Raising a lower bound with cutting planes, one fixed square at a time: one C–H σ bond and one C–N π bond of oxazole with its C4–H8 bond stretched to 1.25 Å

Oxazole (C₃H₃NO, SMILES c1cocn1, with its heavy atoms numbered from the left), with its C4–H8 bond stretched from 1.07 to 1.25 Å. Bond lengths in Å: C4–N 1.29. We keep 4 electrons in 4 localized RHF/6-31G orbitals, and freeze the other 32. Filled in the mean field: 1 = σ(C4–H8), 2 = π(C4–N). Empty: 3 = σ*(C4–H8), 4 = π*(C4–N).

Let a_p and b_p remove an up and a down electron from orbital p, and E_pq = a_p†a_q + b_p†b_q. Then H = Σ h_pq E_pq + ½ Σ (pq|rs) (E_pq E_rs − δ_qr E_ps) is defined by these rounded integrals, with h_pq = h_qp and (pq|rs) = (qp|rs) = (rs|pq). Any others are set to zero. That can drop small repulsion integrals. With that and the rounding, this H is only a model of the active space. Energies are in millihartree.
h11 = −2009, h22 = −1635, h33 = −1278, h44 = −1325, h13 = −165, h24 = −121
(11|11) = 651, (11|22) = 341, (11|33) = 615, (11|44) = 392, (22|22) = 485, (22|33) = 332, (22|44) = 466, (33|33) = 632, (33|44) = 381, (44|44) = 490
(12|12) = 16, (13|13) = 162, (14|14) = 29, (23|23) = 10, (24|24) = 133, (34|34) = 19
(11|13) = 26, (11|24) = 96, (22|13) = 75, (22|24) = −50, (33|13) = −10, (33|24) = 89, (44|13) = 97, (44|24) = −2
(12|14) = 21, (12|23) = 11, (12|34) = 15, (13|24) = 36, (14|23) = 15, (14|34) = 21, (23|34) = 13

E₀ is the lowest energy of this finite-basis H for N↑ = 2 up and N↓ = 2 down electrons. Write u_p = a_p†a_p and d_p = b_p†b_p for the occupations. ⟨H⟩ is linear in the moments, the expectation values of normal-ordered products, which make up the reduced density matrices (RDMs). As H is real, we can take the state to be real, so that a product and its adjoint have the same moment. We also average every state over exchanging up and down, so that ⟨d1⟩ = ⟨u1⟩ and so on. Minimizing ⟨H⟩ over all values of the moments that meet a chosen set of necessary conditions is a semidefinite program, and gives a lower bound (the variational 2-RDM method, or bootstrap).

The N-representability conditions that we impose are:
- Sum rules: ⟨(N↑ − 2)X⟩ = ⟨(N↓ − 2)X⟩ = 0, where X is 1, a_p†a_q or b_p†b_q.
- The square O†O has ⟨O†O⟩ ≥ 0 for every real combination O of the operators in a chosen basis, so that their moment matrix ⟨A†B⟩ is positive semidefinite. It has a block for each way of changing N↑ and N↓, up to exchanging them: a†a (with b†b and 1), a†b, aa, ba, a†a†, a†b†, a and a†. Complete blocks give the P (pair), Q (hole pair) and G (particle–hole) conditions.

For a cubic operator O, the three-body terms cancel in the anticommutator {O†, O} = O†O + OO†, which we take as its square. So ⟨{O†, O}⟩ ≥ 0 is one more condition on the same moments (Erdahl). Cubic operators in the basis get blocks of their own, with entries ⟨{A†, B}⟩. The blocks are a†aa (with b†ba) and b†aa, which if complete give the T2 condition, and aaa and baa, which give T1.

This H is small enough to diagonalize, so we do that first. To make a trial state, we take the main kets of the exact lowest state, and optimize and round their amplitudes. This trial state, which we don't normalize, gives an upper bound. In its kets, pq creates the singlet pair a_p†b_q† + a_q†b_p†, and pp creates a_p†b_p†.
ψ = 500|11 22⟩ − 81|11 44⟩ − 56|22 33⟩ + 11|12 34⟩ + 10|33 44⟩ + 8|11 24⟩ − 8|22 44⟩ − 3|13 22⟩ − 2|11 33⟩ − 2|13 24⟩ + 2|13 44⟩
Its energy is U ≈ −4862.969, and its correlation energy, counted from its first ket, is 43. The orbitals hold 1.97, 1.95, 0.03 and 0.05 electrons. By the gap we mean U minus the lower bound, and by a gain or loss a rise or fall of the lower bound. We also use E₀ to judge our progress and decide when to stop.

We start with every linear and quadratic operator in the basis. The bound is then −4865.016.

Instead of enlarging the basis, we now add cutting planes: single conditions ⟨{O†, O}⟩ ≥ 0, in which O has up to 6 terms with fixed coefficients. The most violated cut on a few operators is the lowest eigenvector of their moment matrix at the minimizer. We also try 1 − θ times that matrix plus θ times the trial state's, which favours an O that nearly annihilates ψ. The eigenvectors are scaled and rounded to integers.

If the square averages to −v at the minimizer and to s in ψ, then moving the minimizer a fraction v/(v + s) of the way to ψ satisfies the cut. So its gain has the ceiling gap × v/(v + s). At each step we search the cubic operators for small sets that give a violated cut, and shortlist up to ten by cheap estimates that use ψ. We make their cuts for θ = 0, 0.5, 0.8 and 0.95, and discard any that the minimizer satisfies. We try the rest by solving again, and keep the best. Those that we show or work through are picked afterwards: the winner, and a random sample that favours cuts from the same set. Choices are made before rounding, and ties or very near ties are broken arbitrarily. Gains, losses and computed bounds follow from the rounded gaps, so a very small gain or loss shows as zero. Moments, matrix entries, weights and other diagnostics are each rounded from unrounded values, so they can disagree in the last digits, or show as zero when small. Numbers are computed in floating point unless they are called proved. Proved bounds are rounded outwards, and the windows between them come from the printed numbers, as do percentages. By the minimizer we mean the optimal moments, taken near their analytic centre if they aren't unique.

Steps 1 to 7, showing only what we keep:
step | gap | θ | O | ⟨{O†, O}⟩ | in ψ | ceiling | gain
1 | 2.047 | 0 | 4 b1†b2a1 − 2 u1a2 + 2 d1a2 + a3†a4a1 + b3†b4a1 | −0.12 | 0.010 | 1.89 | 0.900
2 | 1.147 | 0.8 | 40 b1†a4a2 + b4†a2a1 | −1.4 | 0.14 | 1.04 | 0.364
3 | 0.783 | 0.5 | 11 a2†a3a1 − 2 b4†b3a3 + b1†b2a3 | −0.071 | 0.016 | 0.64 | 0.144
4 | 0.639 | 0.95 | 4 b1a4a3 − b2a3a1 − b4a3a1 | −0.011 | 0.0001 | 0.63 | 0.067
5 | 0.572 | 0.5 | 14 b3†a3a2 + 3 b3†a4a1 + b1†a3a2 | −0.18 | 0.026 | 0.50 | 0.063
6 | 0.509 | 0 | 6 b2†a4a2 + 6 b4†a4a2 − 5 b3†a4a3 − b1†a3a2 − b3†a4a1 | −0.064 | 0.0038 | 0.48 | 0.048
7 | 0.461 | 0.5 | 5 b2†a3a1 + 5 b3†a4a3 − 4 b3†a3a2 + 4 b4†a4a2 − b3†a4a1 | −0.038 | 0.0059 | 0.40 | 0.025

The dual solution is a certificate: it writes ⟨H⟩ as the bound plus nonnegative terms, such as weighted squares. A term's slack is its value in ψ, so the slacks add up to the gap and show where the bound, or ψ, falls short. In a tight certificate, an operator's square can therefore have a large weight only if the operator nearly annihilates ψ. A certificate's split into squares isn't unique, so squares that we quote in different places can come from different splits.

Step 8. The gap is 0.436. We try 23 cuts, and show 6.
Slack in each block or other part of the certificate, leaving out any that rounds to zero: a†a 0.175, a†b 0.007, ba 0.035, a†b† 0.031, cuts 0.188.
The minimizer has ⟨u4⟩ = 0.0277 (0.0272 in ψ). For A = b4a4a2 and B = b1a2a1,
⟨{A†, A}⟩ = 1 − ⟨u2⟩ − 2⟨u4⟩ + ⟨u2u4⟩ + ⟨u2d4⟩ + ⟨u4d4⟩ = 0.00015
⟨{A†, B}⟩ = −⟨a1†b1†b4a4⟩ = 0.0169, ⟨{B†, B}⟩ = 1 − 2⟨u1⟩ − ⟨u2⟩ + ⟨u1u2⟩ + ⟨u1d1⟩ + ⟨u1d2⟩ = 0.96
In ψ, these entries are 0.00026; 0.0154, 0.96.
θ | O | ⟨{O†, O}⟩ | in ψ | ceiling | gain
0 | 40A − B | −0.15 | 0.14 | 0.226 | 0.009
0 | 6 b3†b4a2 + 5 a3†a4a2 + 2 b1†b2a2 − 2 b1†b2a4 + 2 b2†b1a2 | −0.029 | 0.015 | 0.287 | 0.034
0.8 | 4 b1†a2a1 + 3 b2†a3a1 − 3 b4†a3a1 − 2 b1†a4a1 | −0.013 | 0.0009 | 0.41 | 0.013
0.8 | 34 b3†a4a2 − 31 b4†a4a1 + 23 b2†a2a1 + 22 b3†a3a1 − 8 b4†a3a2 + b4†a2a1 | −1.7 | 0.01 | 0.43 | 0.022
0.8 | 40 b4a3a2 + 36 b3a3a1 + 22 b3a4a2 + 8 b4a4a1 − b4a4a3 | −1.4 | 0.10 | 0.41 | 0.016
0 | 2 b2a4a2 − 2 b4a4a2 − 2 b1a4a3 + b1a3a2 | −0.0044 | 0.00055 | 0.39 | 0.013
We keep the square of 6 b3†b4a2 + 5 a3†a4a2 + 2 b1†b2a2 − 2 b1†b2a4 + 2 b2†b1a2. Since b1†b2a4 puts an electron into the nearly full σ(C4–H8), and its adjoint puts an electron into the nearly full π(C4–N), both nearly annihilate ψ, and its square averages to only 0.0018 there.

Step 9. The gap is 0.402. We try 13 cuts, and show 6.
Terms with most slack, taking at most one from each block: the square of a2†a4 + b2†b4 − 0.48 u2 + 0.96 + … with weight 154 has 0.08; the square of b1†a4a2 + 0.03 b4†a2a1 with weight 520 has 0.05.
The minimizer has ⟨a1†a3†a4a2⟩ = −0.00012 (−0.00042 in ψ; coefficient 0 in ⟨H⟩). For A = b2†a3a1, B = b2†a4a2 and C = b1†a3a2,
⟨{A†, A}⟩ = ⟨u2⟩ + ⟨u1u3⟩ − ⟨u1d2⟩ − ⟨u2d3⟩ = 0.0002
⟨{A†, B}⟩ = ⟨a1†a3†a4a2⟩ = −0.00012, ⟨{B†, B}⟩ = ⟨u2⟩ + ⟨u2u4⟩ − ⟨u2d2⟩ − ⟨u2d4⟩ = 0.0010
⟨{A†, C}⟩ = −⟨a1†b1†b2a2⟩ = −0.0031, ⟨{B†, C}⟩ = −⟨a1†b4†b3a2⟩ = 0.0061, ⟨{C†, C}⟩ = ⟨u1⟩ − ⟨u1d2⟩ − ⟨u1d3⟩ + ⟨u2u3⟩ = 0.038
In ψ, these entries are 0.00026; −0.00042, 0.00093; −0.0029, 0.0058, 0.0375.
θ | O | ⟨{O†, O}⟩ | in ψ | ceiling | gain
0 | 4A − 4B + C | −0.013 | 0.0004 | 0.39 | 0.020
0.95 | 13A − 13B + 3C | −0.13 | 0.002 | 0.40 | 0.020
0.5 | 21 a2†a3a1 − 4 b2†b1a3 − 4 b4†b3a3 + 2 b1†b2a3 − u3a4 | −0.056 | 0.060 | 0.194 | 0.025
0.95 | 37 b3†a4a2 − 27 b3†a3a1 + 11 b4†a3a2 + b2†a4a3 | −0.88 | 0.007 | 0.40 | 0.023
0.95 | 37 b3a3a1 − 27 b3a4a2 − 11 b4a4a1 − b2a2a1 | −0.88 | 0.007 | 0.40 | 0.023
0.5 | 4 b2a3a1 − 4 b2a4a2 + b1a4a1 | −0.013 | 0.0004 | 0.39 | 0.020
We keep the square of 21 a2†a3a1 − 4 b2†b1a3 − 4 b4†b3a3 + 2 b1†b2a3 − u3a4. Since b1†b2a3 takes an electron from the nearly empty σ*(C4–H8), and its adjoint puts an electron into the nearly full π(C4–N), both nearly annihilate ψ, and its square averages to only 0.038 there.

Step 10. The gap is 0.377. We try 13 cuts, and show 5.
The minimizer has ⟨u1d4⟩ = 0.0264 (0.0259 in ψ) and ⟨u3d4⟩ = 0.0020 (0.0015 in ψ). For A = b4†a3a1 and B = b1†a4a3,
⟨{A†, A}⟩ = ⟨u4⟩ + ⟨u1u3⟩ − ⟨u1d4⟩ − ⟨u3d4⟩ = 0.000098
⟨{A†, B}⟩ = ⟨a1†b1†b4a4⟩ = −0.0173, ⟨{B†, B}⟩ = ⟨u1⟩ − ⟨u1d3⟩ − ⟨u1d4⟩ + ⟨u3u4⟩ = 0.96
In ψ, these entries are 0.00026; −0.0154, 0.96.
θ | O | ⟨{O†, O}⟩ | in ψ | ceiling | gain
0 | 40A + B | −0.27 | 0.14 | 0.248 | 0.005
0.95 | 40 b1†a4a1 − 30 b2†a4a2 − 13 b4†a4a2 + 10 b1†a3a2 − b3†a2a1 | −1.1 | 0.20 | 0.32 | 0.019
0 | 4 b2†a3a1 − 4 b2†a4a2 + 2 b3†a4a3 + b1†a3a2 | −0.013 | 0.0006 | 0.36 | 0.012
0.8 | 40 b4a4a2 − b1a2a1 | −0.27 | 0.14 | 0.248 | 0.005
0.8 | 40 b1a3a2 + 27 b2a3a1 + 13 b4a3a1 + 10 b1a4a1 − b3a4a3 | −1.0 | 0.25 | 0.30 | 0.017
We keep the square of 40 b1†a4a1 − 30 b2†a4a2 − 13 b4†a4a2 + 10 b1†a3a2 − b3†a2a1.

Step 11. The gap is 0.358. We try 20 cuts, and show 5.
The minimizer has ⟨u2d3⟩ = 0.0130 (0.0125 in ψ). For A = b2†a3a1 and B = b1†a3a2,
⟨{A†, A}⟩ = ⟨u2⟩ + ⟨u1u3⟩ − ⟨u1d2⟩ − ⟨u2d3⟩ = 0.000061
⟨{A†, B}⟩ = −⟨a1†b1†b2a2⟩ = −0.00296, ⟨{B†, B}⟩ = ⟨u1⟩ − ⟨u1d2⟩ − ⟨u1d3⟩ + ⟨u2u3⟩ = 0.0383
In ψ, these entries are 0.0002609; −0.002916, 0.03745.
θ | O | ⟨{O†, O}⟩ | in ψ | ceiling | gain
0 | 11A + B | −0.019 | 0.0049 | 0.285 | 0.021
0.5 | 12A + B | −0.024 | 0.0050 | 0.30 | 0.025
0 | 24 b3†a4a2 − 14 b2†a3a2 − 14 b4†a4a3 − 3 b2†a4a1 + 3 b4†a3a2 + b2†a4a3 | −0.26 | 0.033 | 0.32 | 0.019
0.5 | 26 b3a3a1 + 14 b4a2a1 + 12 b2a4a1 − 4 b4a4a1 + 3 b2a3a2 − b2a2a1 | −0.28 | 0.012 | 0.34 | 0.019
0 | 34 b3a3a1 + 20 b2a4a1 − 4 b4a4a1 + 4 b2a3a2 − b2a2a1 | −0.35 | 0.047 | 0.32 | 0.022
We keep the square of 12 b2†a3a1 + b1†a3a2.

Step 12. The gap is 0.333. We try 2 cuts.
The minimizer has ⟨u1d4⟩ = 0.0264 (0.0259 in ψ). For A = b1†a4a2 and B = b2†a4a1,
⟨{A†, A}⟩ = ⟨u1⟩ − ⟨u1d2⟩ − ⟨u1d4⟩ + ⟨u2u4⟩ = 0.00002
⟨{A†, B}⟩ = −⟨a1†b1†b2a2⟩ = −0.0024, ⟨{B†, B}⟩ = ⟨u2⟩ + ⟨u1u4⟩ − ⟨u1d2⟩ − ⟨u2d4⟩ = 0.038
In ψ, these entries are 0.00026; −0.0029, 0.037.
θ | O | ⟨{O†, O}⟩ | in ψ | ceiling | gain
0 | 13A + B | −0.021 | 0.0055 | 0.264 | 0.011
0.8 | 12A + B | −0.017 | 0.0048 | 0.260 | 0.010
We keep the square of 13 b1†a4a2 + b2†a4a1.

Step 13. The gap is 0.322. We try 10 cuts, and show 5.
Slack by part: a†a 0.140, a†b 0.015, ba 0.022, a†b† 0.012, cuts 0.133.
The minimizer has ⟨d4a1†a3⟩ = −0.0015 (−0.0009 in ψ; coefficient 388 in ⟨H⟩, counting every term with this moment) and ⟨a1†b4†b1a4⟩ = −0.00046 (−0.00017 in ψ; coefficient 58 in ⟨H⟩). For A = b1†a3a1, B = b3†a4a2, C = b4†a4a1 and D = b4†a4a3,
⟨{A†, A}⟩ = ⟨u1⟩ + ⟨u1u3⟩ − ⟨u1d1⟩ − ⟨u1d3⟩ = 0.00070
⟨{A†, B}⟩ = 0, ⟨{B†, B}⟩ = ⟨u3⟩ + ⟨u2u4⟩ − ⟨u2d3⟩ − ⟨u3d4⟩ = 0.000195
⟨{A†, C}⟩ = −⟨a1†b4†b3a4⟩ = 0.00044, ⟨{B†, C}⟩ = −⟨a1†b3†b4a2⟩ = 0.000626, ⟨{C†, C}⟩ = ⟨u4⟩ + ⟨u1u4⟩ − ⟨u1d4⟩ − ⟨u4d4⟩ = 0.00146
⟨{A†, D}⟩ = ⟨a1†b4†b1a4⟩ = −0.000455, ⟨{B†, D}⟩ = −⟨a2†b4†b3a3⟩ = 0.000116, ⟨{C†, D}⟩ = ⟨u4a1†a3⟩ − ⟨d4a1†a3⟩ = 0.00056, ⟨{D†, D}⟩ = ⟨u4⟩ + ⟨u3u4⟩ − ⟨u3d4⟩ − ⟨u4d4⟩ = 0.00038
In ψ, these entries are 0.000929; 0, 0.000261; 0.0003377, 0.000499, 0.001543; −0.000169, 0.0000614, 0.0003377, 0.000276.
θ | O | ⟨{O†, O}⟩ | in ψ | ceiling | gain
0 | A + B − C + D | −0.0012 | 0.00045 | 0.234 | 0.013
0.5 | 3B + 3D + 2A − 2C | −0.0073 | 0.0011 | 0.280 | 0.012
0.8 | 5B + 4D − 3C + 2A | −0.013 | 0.0012 | 0.295 | 0.008
0 | 29 b4a2a1 − 25 b4a3a2 − 24 b1a4a2 − 6 b4a4a1 − b2a2a1 | −0.71 | 0.19 | 0.254 | 0.015
0.5 | 3 b4a2a1 − 3 b3a3a1 − 2 b4a3a2 − 2 b1a4a2 | −0.0073 | 0.0011 | 0.280 | 0.012
We keep the square of 29 b4a2a1 − 25 b4a3a2 − 24 b1a4a2 − 6 b4a4a1 − b2a2a1. To see why b4a2a1 and b2a2a1 go together, note that b4a2a1|11 24⟩ = b2a2a1|11 22⟩. These kets have amplitudes 8 and 500 in ψ, so they cancel in b4a2a1 − 0.016 b2a2a1. Its square averages to 0.000030 in ψ, against 0.00028 for b4a2a1 alone.

Step 14. The gap is 0.307. We try 8 cuts, and show 5.
The minimizer has ⟨u2d3⟩ = 0.01289 (0.01255 in ψ) and ⟨u1d4⟩ = 0.02614 (0.02592 in ψ). For A = b4†a4a1, B = b3†a4a2, C = b2†a2a1, D = b4†a3a2 and F = b4†a2a1,
⟨{A†, A}⟩ = ⟨u4⟩ + ⟨u1u4⟩ − ⟨u1d4⟩ − ⟨u4d4⟩ = 0.001507
⟨{A†, B}⟩ = −⟨a1†b3†b4a2⟩ = 0.000577, ⟨{B†, B}⟩ = ⟨u3⟩ + ⟨u2u4⟩ − ⟨u2d3⟩ − ⟨u3d4⟩ = 0.000183
⟨{A†, C}⟩ = −⟨a2†b4†b2a4⟩ = −0.000535, ⟨{B†, C}⟩ = ⟨a1†b3†b2a4⟩ = −0.000238, ⟨{C†, C}⟩ = ⟨u2⟩ + ⟨u1u2⟩ − ⟨u1d2⟩ − ⟨u2d2⟩ = 0.000394
⟨{A†, D}⟩ = ⟨a1†a4†a3a2⟩ = −0.00684, ⟨{B†, D}⟩ = −⟨a3†b3†b4a4⟩ = −0.00202, ⟨{C†, D}⟩ = ⟨a1†b4†b2a3⟩ = 0.00185, ⟨{D†, D}⟩ = ⟨u4⟩ + ⟨u2u3⟩ − ⟨u2d4⟩ − ⟨u3d4⟩ = 0.0380
⟨{A†, F}⟩ = ⟨u1a2†a4⟩ − ⟨d4a2†a4⟩ = 0.0162, ⟨{B†, F}⟩ = ⟨a1†b3†b4a4⟩ = 0.0001, ⟨{C†, F}⟩ = ⟨a2†a4⟩ − ⟨d1a2†a4⟩ − ⟨d2a2†a4⟩ = −0.01607, ⟨{D†, F}⟩ = −⟨u2a1†a3⟩ + ⟨d4a1†a3⟩ = 0.005, ⟨{F†, F}⟩ = ⟨u4⟩ + ⟨u1u2⟩ − ⟨u1d4⟩ − ⟨u2d4⟩ = 0.96
In ψ, these entries are 0.0015426; 0.0004988, 0.000261; −0.000445, −0.0000767, 0.000276; −0.006742, −0.002341, 0.000959, 0.03726; 0.0156, 0.00011, −0.01539, 0.00457, 0.9597.
θ | O | ⟨{O†, O}⟩ | in ψ | ceiling | gain
0 | 29A − 26B − 20C + 5D − F | −0.49 | 0.061 | 0.273 | 0.008
0.5 | 32A − 26B − 21C + 5D − F | −0.56 | 0.018 | 0.30 | 0.008
0.8 | 36A − 27B − 22C + 6D − F | −0.67 | 0.012 | 0.30 | 0.009
0.95 | 37A − 25B − 22C + 6D − F | −0.64 | 0.002 | 0.31 | 0.009
0 | 29 b4a3a2 + 26 b3a3a1 − 20 b2a4a3 + 5 b4a4a1 − b4a4a3 | −0.49 | 0.061 | 0.273 | 0.008
We keep the square of 37 b4†a4a1 − 25 b3†a4a2 − 22 b2†a2a1 + 6 b4†a3a2 − b4†a2a1.

Step 15. The gap is 0.298. We try 12 cuts, and show 6.
The minimizer has ⟨a1†b3†b4a2⟩ = −0.00026 (−0.00050 in ψ; coefficient 60 in ⟨H⟩) and ⟨u1u3⟩ = 0.00028 (0.00048 in ψ). For A = b2a4a1, B = b1a3a1, C = b2a3a2 and D = b2a2a1,
⟨{A†, A}⟩ = 1 − ⟨u1⟩ − ⟨u2⟩ − ⟨u4⟩ + ⟨u1u4⟩ + ⟨u1d2⟩ + ⟨u2d4⟩ = 0.00145
⟨{A†, B}⟩ = ⟨a1†b3†b4a2⟩ = −0.00026, ⟨{B†, B}⟩ = 1 − 2⟨u1⟩ − ⟨u3⟩ + ⟨u1u3⟩ + ⟨u1d1⟩ + ⟨u1d3⟩ = 0.000195
⟨{A†, C}⟩ = ⟨a1†a4†a3a2⟩ = −0.00685, ⟨{B†, C}⟩ = ⟨a1†b1†b2a2⟩ = 0.00272, ⟨{C†, C}⟩ = 1 − 2⟨u2⟩ − ⟨u3⟩ + ⟨u2u3⟩ + ⟨u2d2⟩ + ⟨u2d3⟩ = 0.0378
⟨{A†, D}⟩ = −⟨a2†a4⟩ + ⟨u1a2†a4⟩ + ⟨d2a2†a4⟩ = 0.0160, ⟨{B†, D}⟩ = ⟨a1†b3†b2a2⟩ = −0.0001, ⟨{C†, D}⟩ = ⟨a1†a3⟩ − ⟨u2a1†a3⟩ − ⟨d2a1†a3⟩ = 0.005, ⟨{D†, D}⟩ = 1 − ⟨u1⟩ − 2⟨u2⟩ + ⟨u1u2⟩ + ⟨u1d2⟩ + ⟨u2d2⟩ = 0.96
In ψ, these entries are 0.001543; −0.00050, 0.00026; −0.00674, 0.00292, 0.03726; 0.0156, −0.0001, 0.0046, 0.96.
θ | O | ⟨{O†, O}⟩ | in ψ | ceiling | gain
0 | 40A − 34B + 10C − D | −0.72 | 0.091 | 0.265 | 0.020
0.5 | 40A − 35B + 10C − D | −0.74 | 0.090 | 0.266 | 0.020
0.8 | 40A − 38B + 10C − D | −0.80 | 0.091 | 0.268 | 0.020
0.95 | 40B − 38A − 10C + D | −0.77 | 0.11 | 0.261 | 0.020
0 | 40 b2†a3a2 + 29 b1†a4a2 + 21 b2†a2a1 + 11 b2†a4a1 − b2†a4a3 | −0.86 | 0.15 | 0.254 | 0.016
0 | 40 b2a4a1 − 29 b1a3a1 + 21 b2a4a3 + 11 b2a3a2 − b2a2a1 | −0.86 | 0.15 | 0.254 | 0.016
We keep the square of 40 b2a4a1 − 38 b1a3a1 + 10 b2a3a2 − b2a2a1.

Step 16. The gap is 0.278. We try 12 cuts, and show 6.
The minimizer has ⟨d2a1†a3⟩ = −0.0057 (−0.0052 in ψ; coefficient 300 in ⟨H⟩) and ⟨d4a1†a3⟩ = −0.0014 (−0.0009 in ψ; coefficient 388 in ⟨H⟩). For A = b3†a4a2, B = b2†a2a1, C = b1†a4a2, D = b4†a3a2, F = b2†a4a3 and G = b4†a2a1,
⟨{A†, A}⟩ = ⟨u3⟩ + ⟨u2u4⟩ − ⟨u2d3⟩ − ⟨u3d4⟩ = 0.00021
⟨{A†, B}⟩ = ⟨a1†b3†b2a4⟩ = 0.000052, ⟨{B†, B}⟩ = ⟨u2⟩ + ⟨u1u2⟩ − ⟨u1d2⟩ − ⟨u2d2⟩ = 0.00034
⟨{A†, C}⟩ = ⟨a1†a3⟩ − ⟨d2a1†a3⟩ − ⟨d4a1†a3⟩ = 0.00008, ⟨{B†, C}⟩ = ⟨a1†b1†b4a2⟩ = 0.00018, ⟨{C†, C}⟩ = ⟨u1⟩ − ⟨u1d2⟩ − ⟨u1d4⟩ + ⟨u2u4⟩ = 0.00022
⟨{A†, D}⟩ = −⟨a3†b3†b4a4⟩ = −0.00220, ⟨{B†, D}⟩ = ⟨a1†b4†b2a3⟩ = 0.00155, ⟨{C†, D}⟩ = −⟨a1†b3†b4a4⟩ = −0.00007, ⟨{D†, D}⟩ = ⟨u4⟩ + ⟨u2u3⟩ − ⟨u2d4⟩ − ⟨u3d4⟩ = 0.0376
⟨{A†, F}⟩ = −⟨a2†b2†b3a3⟩ = 0.0025, ⟨{B†, F}⟩ = ⟨a1†a2†a4a3⟩ = −0.0058, ⟨{C†, F}⟩ = −⟨a1†b3†b2a2⟩ = 0.0001, ⟨{D†, F}⟩ = ⟨a2†b2†b4a4⟩ = −0.158, ⟨{F†, F}⟩ = ⟨u2⟩ − ⟨u2d3⟩ − ⟨u2d4⟩ + ⟨u3u4⟩ = 0.96
⟨{A†, G}⟩ = ⟨a1†b3†b4a4⟩ = 0.0001, ⟨{B†, G}⟩ = ⟨a2†a4⟩ − ⟨d1a2†a4⟩ − ⟨d2a2†a4⟩ = −0.0148, ⟨{C†, G}⟩ = ⟨a1†b1†b4a4⟩ = −0.0164, ⟨{D†, G}⟩ = −⟨u2a1†a3⟩ + ⟨d4a1†a3⟩ = 0.005, ⟨{F†, G}⟩ = 0, ⟨{G†, G}⟩ = ⟨u4⟩ + ⟨u1u2⟩ − ⟨u1d4⟩ − ⟨u2d4⟩ = 0.96
In ψ, these entries are 0.000261; −0.000077, 0.000276; 0, 0.000246, 0.00026; −0.00234, 0.00096, −0.00011, 0.03726; 0.00414, −0.00385, 0.0001, −0.1576, 0.96; 0.0001, −0.0154, −0.01543, 0.0046, 0, 0.96.
θ | O | ⟨{O†, O}⟩ | in ψ | ceiling | gain
0 | 34A − 26B − 25C + 7D + F − G | −0.62 | 0.055 | 0.255 | 0.023
0.5 | 37A − 28B − 26C + 7D + F − G | −0.72 | 0.038 | 0.264 | 0.024
0.8 | 40A − 30B − 24C + 7D + F − G | −0.77 | 0.038 | 0.265 | 0.022
0.95 | 40A − 31B − 13C + 7D + F − G | −0.57 | 0.087 | 0.241 | 0.013
0.5 | 40 b4a4a2 − 31 b1a4a3 + 14 b4a3a1 + 8 b1a3a2 − b1a2a1 | −0.54 | 0.24 | 0.192 | 0.007
0 | 34 b3a3a1 + 26 b2a4a3 − 25 b1a3a1 − 7 b4a4a1 − b2a2a1 + b4a4a3 | −0.62 | 0.055 | 0.255 | 0.023
We keep the square of 37 b3†a4a2 − 28 b2†a2a1 − 26 b1†a4a2 + 7 b4†a3a2 + b2†a4a3 − b4†a2a1. Note that b2†a2a1|11 24⟩ = −b4†a2a1|11 22⟩. These kets have amplitudes 8 and 500 in ψ, so they cancel in b2†a2a1 + 0.016 b4†a2a1. Its square averages to 0.000030 in ψ, against 0.00028 for b2†a2a1 alone.

Step 17. The gap is 0.254. We try 16 cuts, and show 7.
Terms with most slack: the square of a1†a3 + b1†b3 + 0.4 a2†a4 + 0.4 b2†b4 + … with weight 236 has 0.05; the square of b4a3 + b3a4 + 0.05 b2a1 + 0.05 b1a2 + … with weight 35 has 0.024; the square of b1†a4a1 − 0.75 b2†a4a2 − 0.32 b4†a4a2 + 0.25 b1†a3a2 + … with weight 162 has 0.020.
The minimizer has ⟨a2†a4⟩ = 0.0110 (0.0129 in ψ; coefficient −484 in ⟨H⟩) and ⟨a1†b4†b2a3⟩ = 0.0016 (0.0010 in ψ; coefficient 144 in ⟨H⟩). For A = b3†a3a1, B = b2†a2a1, C = b2†a3a2, D = b4†a4a1 and F = b4†a3a2,
⟨{A†, A}⟩ = ⟨u3⟩ + ⟨u1u3⟩ − ⟨u1d3⟩ − ⟨u3d3⟩ = 0.000842
⟨{A†, B}⟩ = −⟨a2†b3†b2a3⟩ = 0.000041, ⟨{B†, B}⟩ = ⟨u2⟩ + ⟨u1u2⟩ − ⟨u1d2⟩ − ⟨u2d2⟩ = 0.000276
⟨{A†, C}⟩ = −⟨a1†b2†b3a2⟩ = −0.00030, ⟨{B†, C}⟩ = −⟨u2a1†a3⟩ + ⟨d2a1†a3⟩ = 0.000394, ⟨{C†, C}⟩ = ⟨u2⟩ + ⟨u2u3⟩ − ⟨u2d2⟩ − ⟨u2d3⟩ = 0.00166
⟨{A†, D}⟩ = −⟨a3†b4†b3a4⟩ = −0.0009954, ⟨{B†, D}⟩ = −⟨a2†b4†b2a4⟩ = −0.000385, ⟨{C†, D}⟩ = 0, ⟨{D†, D}⟩ = ⟨u4⟩ + ⟨u1u4⟩ − ⟨u1d4⟩ − ⟨u4d4⟩ = 0.001660
⟨{A†, F}⟩ = −⟨a1†b4†b3a2⟩ = 0.00577, ⟨{B†, F}⟩ = ⟨a1†b4†b2a3⟩ = 0.00161, ⟨{C†, F}⟩ = ⟨a2†a4⟩ − ⟨d2a2†a4⟩ − ⟨d3a2†a4⟩ = −0.00292, ⟨{D†, F}⟩ = ⟨a1†a4†a3a2⟩ = −0.00714, ⟨{F†, F}⟩ = ⟨u4⟩ + ⟨u2u3⟩ − ⟨u2d4⟩ − ⟨u3d4⟩ = 0.0373
In ψ, these entries are 0.0009286; 0.0001688, 0.0002763; −0.000338, 0.000338, 0.00154; −0.0010974, −0.000445, 0, 0.0015426; 0.005783, 0.00096, −0.002736, −0.006742, 0.03726.
θ | O | ⟨{O†, O}⟩ | in ψ | ceiling | gain
0 | 6A + 5B − 3C − 3D − 2F | −0.026 | 0.010 | 0.183 | 0.016
0.5 | 8A + 5B − 3C − 2D − 2F | −0.032 | 0.0080 | 0.203 | 0.015
0.8 | 13A + 7B − 2C + 2D − 2F | −0.044 | 0.0056 | 0.225 | 0.007
0.95 | 32A + 24B + 21D − 2C − 2F | −0.070 | 0.0042 | 0.240 | 0.000
0.8 | 11 b3†a3a1 + 5 b2†a2a1 − 2 b2†a3a2 − 2 b4†a3a2 | −0.035 | 0.0056 | 0.219 | 0.011
0.8 | 11 b3a2a1 − 9 b2a3a1 − 3 b3a4a1 − 2 b1a4a1 | −0.060 | 0.0074 | 0.226 | 0.006
0 | 6 b3a4a2 − 5 b2a4a3 + 3 b2a4a1 + 3 b4a3a2 + 2 b4a4a1 | −0.026 | 0.010 | 0.183 | 0.016
We keep the square of 6 b3†a3a1 + 5 b2†a2a1 − 3 b2†a3a2 − 3 b4†a4a1 − 2 b4†a3a2.

Step 18. The gap is 0.238. We try 6 cuts, and show 3.
Slack by part: a†a 0.063, a†b 0.018, ba 0.055, a†b† 0.006, cuts 0.096.
The minimizer has ⟨u1d4⟩ = 0.02568 (0.02592 in ψ) and ⟨a1†a3⟩ = −0.0057 (−0.0061 in ψ; coefficient −660 in ⟨H⟩). For A = b1a4a2, B = b2a4a1 and C = b3a4a2,
⟨{A†, A}⟩ = 1 − ⟨u1⟩ − ⟨u2⟩ − ⟨u4⟩ + ⟨u1d2⟩ + ⟨u1d4⟩ + ⟨u2u4⟩ = 0.000738
⟨{A†, B}⟩ = ⟨a1†b2†b1a2⟩ = 0.001056, ⟨{B†, B}⟩ = 1 − ⟨u1⟩ − ⟨u2⟩ − ⟨u4⟩ + ⟨u1u4⟩ + ⟨u1d2⟩ + ⟨u2d4⟩ = 0.001387
⟨{A†, C}⟩ = −⟨a1†a3⟩ + ⟨d2a1†a3⟩ + ⟨d4a1†a3⟩ = −0.000044, ⟨{B†, C}⟩ = ⟨a1†b2†b3a2⟩ = 0.00027, ⟨{C†, C}⟩ = 1 − ⟨u2⟩ − ⟨u3⟩ − ⟨u4⟩ + ⟨u2u4⟩ + ⟨u2d3⟩ + ⟨u3d4⟩ = 0.00074
In ψ, these entries are 0.00093; 0.001097, 0.00154; 0, 0.00034, 0.00093.
θ | O | ⟨{O†, O}⟩ | in ψ | ceiling | gain
0 | 4A − 3B + C | −0.0023 | 0.0013 | 0.152 | 0.005
0.95 | 6A − 5B + 2C | −0.0056 | 0.0031 | 0.153 | 0.005
0 | 4 b1a3a2 + 4 b1a4a3 + b1a4a1 | −0.0067 | 0.0025 | 0.173 | 0.002
We keep the square of 4 b1a4a2 − 3 b2a4a1 + b3a4a2.

Step 19, showing only what we keep:
step | gap | θ | O | ⟨{O†, O}⟩ | in ψ | ceiling | gain
19 | 0.233 | 0 | 4 b1a4a3 + 3 b1a3a2 − 3 b2a4a2 + b1a4a1 | −0.0064 | 0.00071 | 0.210 | 0.006

With 19 cuts, the bound is −4863.196 and the gap is 0.227. We stop here to keep the program small. These are the cuts' weights in the final certificate, and what each is now worth:
step | gain when added | weight now | loss if removed now
1 | 0.900 | 0 | 0.000
2 | 0.364 | 0.069 | 0.003
3 | 0.144 | 0 | 0.000
4 | 0.067 | 19 | 0.045
5 | 0.063 | 0.042 | 0.000
6 | 0.048 | 3.9 | 0.113
7 | 0.025 | 0.95 | 0.003
8 | 0.034 | 0 | 0.000
9 | 0.025 | 0 | 0.000
10 | 0.019 | 0.10 | 0.055
11 | 0.025 | 1.2 | 0.018
12 | 0.011 | 1.4 | 0.014
13 | 0.015 | 0 | 0.000
14 | 0.009 | 0.18 | 0.076
15 | 0.020 | 0.066 | 0.029
16 | 0.024 | 0.088 | 0.038
17 | 0.016 | 1.7 | 0.026
18 | 0.005 | 4.1 | 0.008
19 | 0.006 | 2.2 | 0.006
Putting the cuts' terms into the basis instead (49 more operators), so that the solver can choose the coefficients, leaves a gap of 0.097.

For comparison, we can always take the most violated cut that we find, with θ = 0. That gives these cuts and gaps: 5 b3†b4a3 − 3 u3a4 − 2 a1†a3a2 + 2 b1†b2a3 + 2 d3a4 → 1.463; 4 a1†a4a2 − 3 b1†b2a4 + 3 b4†b3a4 − a2†a4a1 + b2†b1a4 − b3†b4a4 → 1.003; 3 b1†a4a1 − 3 b2†a4a2 − 2 b1†a2a1 − 2 b4†a4a2 + b1†a3a2 → 0.911; 2 b3†a3a2 + 2 b3†a4a3 − 2 b4†a4a2 + b3†a4a1 → 0.825; 23 b3†a4a2 + 6 b4†a3a2 + b2†a4a3 → 0.685; 9 b1†b2a4 + 2 b3†b4a4 + a2†a4a1 − b1†b2a2 → 0.643; 3 b4†a4a2 − 2 b1†a2a1 − 2 b3†a3a2 + b1†a4a1 − b3†a4a1 → 0.585; 5 b3†b2a3 + 4 b4†b1a3 − 2 a4†a3a1 + b3†b1a4 → 0.540; 40 b1†a4a2 − 29 b4†a4a3 + 22 b4†a4a1 + 5 b4†a3a2 + b2†a4a3 → 0.530; 30 b4†a3a1 + 26 b3†a4a3 + 25 b3†a3a2 + 5 b3†a4a1 + b1†a4a3 → 0.496. After as many cuts, the search above had 0.358.

Completing every cubic block would leave a gap of 0.033.

The sum-of-squares certificate for the conditions that we chose, rounded to rational numbers and verified in exact arithmetic, proves E₀ ≥ −4863.196.

With the trial state, we have proved −4863.196 ≤ E₀ ≤ −4862.969, a window of 0.227, or 0.53% of ψ's correlation energy. Our earlier diagonalization gave E₀ ≈ −4862.998, so the lower bound is off by 0.198 and the upper by 0.029.